Is there a complete gap above band 1 of a hexagonal lattice with plane group p3m1?

An atom in the infinite continuum has H = −∇² + V with

V = 0.8 [sin x − sin y − sin(x − y)] − 0.2 [cos(3x − 2y) + cos(3x − y) + cos(2x − 3y) + cos(2x + y) + cos(x − 3y) + cos(x + 2y)].

The coordinates are the phases bᵢ·r of the cell's reciprocal basis, so ∇² = ∂x² + ∂x∂y + ∂y², with energies in units of ħ²b₁²/2m. Reciprocal vectors G = (h, j) have integer entries, and |G|² = h² + hj + j². Bound Δ = min E₂(k) − max E₁(k), over the whole Brillouin zone of the primitive cell.

Bounds are rounded outwards (lower ones down, upper ones up), and squared distances are rounded up. Percentages and bounds on Δ come from the printed numbers, unless marked “before rounding” or “by slope”.

Term by term V ≥ −(0.8×3 + 0.2×6) = −3.6, and subdividing the cell proves V ≥ v = −2.04. Treated as separate oscillators (uncertified), the wells give no gap above band 1, to the digits shown.

well at (in units of π) | per primitive cell | V | curvatures κ | quanta √(2κ) | lowest level
(0.95, 0.47) | 3 | −2.03 | 2.67, 2.79 | 2.31, 2.36 | 0.31
(0, 0) | 1 | −1.20 | 4.20, 4.20 | 2.90, 2.90 | 1.70
(0.38, 0.77) | 3 | 0.39 | 0.257, 2.76 | 0.717, 2.35 | 1.92

Symmetry and time reversal leave 1/12 of the zone, a triangle with corners Γ = (0, 0), M = (1/2, 0) and K = (1/3, 1/3), where |k|² ≤ 1/3. Plane waves up to a cutoff give upper bounds. On the rest H(k) ≥ d(G) = (|G| − |k|max)² − 2.04. If every d exceeds 0.4, subtracting Σ V|G⟩⟨G|V/(d − 0.4) over them (Schur) gives a lower matrix, whose levels below 0.4 are lower bounds at every k. Where a coarse search puts the edges, the two matrices give:

G² up to | waves | least d | E₁ at K | E₂ at K
3 | 13 | (√4 − 0.577)² − 2.04 ≈ −0.02 | ≤ −0.703, no lower bound | ≤ 0.198, no lower bound
4 | 19 | (√7 − 0.577)² − 2.04 ≈ 2.2 | [−0.790, −0.751] | [0.023, 0.117]
13 | 55 | (√16 − 0.577)² − 2.04 ≈ 9.7 | [−0.76432, −0.76382] | [0.08306, 0.08351]
27 | 97 | (√28 − 0.577)² − 2.04 ≈ 20.2 | [−0.764180, −0.764177] | [0.083168, 0.083174]

With 97 waves, the symmetry points and corners show that Δ ≤ 0.084 + 0.765 = 0.849:

k | levels for V = 0 | E₁ | E₂
Γ | 0, 1 (×6) | [−0.788, −0.787] | [0.302, 0.303]
M | 1/4 (×2) | [−0.767, −0.766] | [0.086, 0.087]
K | 1/3 (×3) | [−0.765, −0.764] | [0.083, 0.084]

In between, use that H(k) − |k|² is affine in k. Cut the domain into six cells and freeze the lowest state of each centre. Its energy is at least E₁ and convex in k, so the corners prove E₁ ≤ −0.734, as the worst cell keeps the better bound that the same test gave on a larger cell, from which it was cut:

corners | top Ritz value there | bound kept from a larger cell
Γ, (1/4, 0), (1/6, 1/6) | −0.761, −0.769, −0.760 | –
(1/6, 1/6), (1/3, 1/12), K | −0.757, −0.760, −0.730 | −0.734 on (1/6, 1/6), M, K
(1/4, 0), (1/3, 1/12), (1/6, 1/6) | −0.771, −0.762, −0.768 | –
(1/4, 0), M, (1/3, 1/12) | −0.759, −0.747, −0.767 | –
(1/3, 1/12), (5/12, 1/6), K | −0.752, −0.763, −0.746 | –
(1/3, 1/12), M, (5/12, 1/6) | −0.761, −0.759, −0.758 | –

For E₂, cut the domain afresh, and in each cell add to the lower matrix a large multiple of the projector on the centre's lowest state. That has rank one, so the least eigenvalue μ is still at most E₂. For any point c, μ − |k − c|² is concave in k, so its least value at the corners bounds the whole cell. With rounded entries this gives E₂ ≥ 0.062:

corners | μ there | c | squared distance to c | least difference
Γ, (1/4, 0), (1/6, 1/6) | 0.279, 0.162, 0.138 | (1/6, 1/6) | 0.084, 0.021, 0 | 0.138
(1/6, 1/6), (1/3, 1/12), K | 0.134, 0.105, 0.065 | (0.33, 0.29) | 0.063, 0.043, 0.003 | 0.062
(1/4, 0), (1/3, 1/12), (1/6, 1/6) | 0.166, 0.100, 0.147 | (1/3, 1/12) | 0.021, 0, 0.021 | 0.100
(1/4, 0), M, (1/3, 1/12) | 0.152, 0.069, 0.106 | M | 0.063, 0, 0.021 | 0.069
(1/3, 1/12), (5/12, 1/6), K | 0.097, 0.083, 0.075 | (0.33, 0.25) | 0.028, 0.008, 0.008 | 0.067
(1/3, 1/12), M, (5/12, 1/6) | 0.099, 0.084, 0.083 | (0.46, 0.09) | 0.017, 0.007, 0.005 | 0.077

Conversely, E₁ ≥ −0.764180 at K and E₂ ≤ 0.083174 there too, so Δ ≤ 0.847354. The slack is the distance to that, as a share of its size. Now bisect the worst cell repeatedly, each half keeping its parent's bound if that is better. Here the corner values and distances aren't rounded. For comparison, the last column uses only that √(E + 2.04) has slope at most 1 in k, with at least as many cells.

cells | max E₁ ≤ | min E₂ ≥ | Δ ≥ | slack | time | Δ ≥, by slope
1 + 1 | −0.671 | 0.019 | 0.690 | 19% | 28 ms | −0.910
6 + 6 | −0.734 | 0.063 | 0.797 | 5.9% | 0.2 s | 0.005
24 + 24 | −0.7616 | 0.0825 | 0.8441 | 0.38% | 0.6 s | 0.481
100 + 100 | −0.764141 | 0.083168 | 0.847309 | 0.0053% | 2.5 s | 0.671

So 0.847309 ≤ Δ ≤ 0.847354, and the gap is complete. Before rounding, the cutoff's uncertainty in the two levels behind the upper bound makes up 14% of this interval. Discarding the cells whose bounds rule them out puts the maximum within 0.11 of K and the minimum within 0.0091 of K, up to symmetry.

The same proof at other depths gives:

V scaled by | max E₁ | min E₂ | Δ
0.25 | [0.123, 0.124] | [0.298, 0.299] | [0.174, 0.176]
0.5 | [−0.141, −0.140] | [0.275, 0.276] | [0.415, 0.417]
0.75 | [−0.441, −0.440] | [0.204, 0.205] | [0.644, 0.646]
1 | [−0.764180, −0.764141] | [0.083168, 0.083174] | [0.847309, 0.847354]